Band bottom of a rhombohedral array of dots and antidots with space group R3m

A particle in the infinite continuum has H = −∇²/(4π²) + V. The cell is spanned by two unit vectors 120° apart and a perpendicular one of length 3, with extra translations (2/3, 1/3, 1/3) and (1/3, 2/3, 2/3). With centres in fractional coordinates, V = −0.8 in a ball of radius 0.19 centred at (0, 0, 19/30); V = 0.8 in a ball of radius 0.27 centred at (0, 0, 1/3); and V = 0 elsewhere. Bound its least energy E₀.

Bounds are rounded outwards (lower ones down, upper ones up), and each term in a sum's upper bound is rounded up. Percentage widths come from the printed numbers.

The balls fill f = 3×(4π/3)×0.19³/(3×√3/2) ≈ 0.03318 and 3×(4π/3)×0.27³/(3×√3/2) ≈ 0.09520 of the cell. So ⟨V⟩ ≈ 0.04962, its variance is σ² ≈ 0.07970, and −0.8 ≤ E₀ ≤ 0.0497. Wave vectors are listed in the reciprocal basis, so exp(2πi G·r) is periodic for integers G = (h, j, l) with j + l − h divisible by 3, and |G|² = (4/3)[h² + hj + j² + (1/12)l²]. The ground state is periodic, and every wave but the constant has kinetic energy t = |G|² ≥ 1. Temple's bound is ⟨V⟩ − σ²/(1 − 0.8 − ⟨V⟩) ≥ −0.481. Capping all those t at 1 lowers H to 1 + V minus the projector on the constant. So E is a lower bound if 1 + V − E is positive, with harmonic mean at least 1. At E = −0.0609 that mean is 1/(0.03318/0.2609 + 0.0952/1.8609 + 0.87162/1.0609) ≈ 1.00008.

The Fourier coefficients are V(G) = Σ V f F S, where F = 3(sin x − x cos x)/x³ at x = 2π|G| × radius, and S is the mean of exp(−2πi G·r) over the centres. Let w sum |V(G)|² over a set of equivalent G, so that by Parseval the w total σ². Off the constant, H ≥ t − 0.8, so by the Schur complement any E below 0.2 with Σ w/(t − 0.8 − E) ≤ ⟨V⟩ − E is a lower bound. Try E = −0.0269, with F and w calculated from unrounded values:

G | count | t | x | F | S | w | w/(t − 0.7731) ≤
(0, 0, 3) | 2 | 1 | 1.19, 1.70 | 0.865, 0.740 | 0.809 + 0.588i, 1 | 0.003224 | 0.01421
(1, 0, 1) | 6 | 13/9 | 1.43, 2.04 | 0.809, 0.641 | −0.669 + 0.743i, −0.5 − 0.866i | 0.020974 | 0.03125
(0, 1, 2) | 6 | 16/9 | 1.59, 2.26 | 0.769, 0.573 | −0.105 − 0.995i, −0.5 + 0.866i | 0.02259 | 0.02249
(1, 0, 4) | 6 | 28/9 | 2.11, 2.99 | 0.621, 0.348 | −0.978 + 0.208i, −0.5 − 0.866i | 0.004226 | 0.00181
(1, 1, 0) | 6 | 4 | 2.39, 3.39 | 0.535, 0.233 | 1, 1 | 7.71×10⁻⁵ | 0.00003
(0, 0, 6) | 2 | 4 | 2.39, 3.39 | 0.535, 0.233 | 0.309 + 0.951i, 1 | 0.000722 | 0.00023
(0, 1, 5) | 6 | 37/9 | 2.42, 3.44 | 0.524, 0.221 | 0.5 − 0.866i, −0.5 + 0.866i | 0.005664 | 0.00170
(1, 1, 3) | 12 | 5 | 2.67, 3.79 | 0.447, 0.132 | 0.809 + 0.588i, 1 | 0.000586 | 0.00014

The remaining 0.02164, or 27% of σ², has t ≥ 49/9 and adds at most 0.00464. The total, 0.07650, is under ⟨V⟩ − E ≥ 0.07652, so E₀ ≥ −0.0269, which beats −0.0609.

Now keep all waves below t = Λ, and write [g] for a function's matrix in them. Schur's bound subtracts ([V²] − [V]²)/(Λ − 0.8 − E) from [V]. Capping the kinetic energy at Λ replaces [V] by [1/(Λ + V − E)]⁻¹ − Λ + E, since a positive g is at least [1/g]⁻¹. Either way, E is a lower bound if t plus that matrix has no eigenvalue below E.

waves | Λ | Ritz (upper) | Schur | capped | width/(⟨V⟩ − E₀) | time
1 | 1 | 0.05 | −0.17 | −0.07 | 395% | 5 ms
15 | 28/9 | 0.024 | 0.009 | 0.012 | 40% | 6 ms
53 | 52/9 | 0.0206 | 0.0161 | 0.0167 | 13% | 14 ms
139 | 12 | 0.0196 | 0.0182 | 0.0183 | 4.3% | 62 ms
405 | 208/9 | 0.01938 | 0.01886 | 0.01888 | 1.6% | 0.8 s
1009 | 385/9 | 0.01926 | 0.01906 | 0.01907 | 0.63% | 11 s

So 0.01907 ≤ E₀ ≤ 0.01926. The table's percentages take ⟨V⟩ − E₀ as 0.03036. From 139 waves on, the width falls about as Λ^−1.5. The Ritz state has kinetic energy 0.028, and 6.2% and 5.1% of its weight in the two sets of balls, which fill 3.3% and 9.5%.

Second-order perturbation theory has Σw/t ≈ 0.00322 + 0.01452 + 0.01271 + 0.00136 + 0.00002 + 0.00018 + 0.00138 + 0.00012, plus at most 0.00398. Its energy, in [0.0121, 0.0162], is provably too low.

At other strengths:

V scaled by | ⟨V⟩ | capped, one wave | E₀ from 405 waves
−1 | −0.0496 | −0.1847 | [−0.09511, −0.09446]
0.25 | 0.0124 | 0.0075 | [0.01030, 0.01034]
1 | 0.0496 | −0.0609 | [0.01888, 0.01938]
4 | 0.1985 | −2.2463 | [−0.506, −0.482]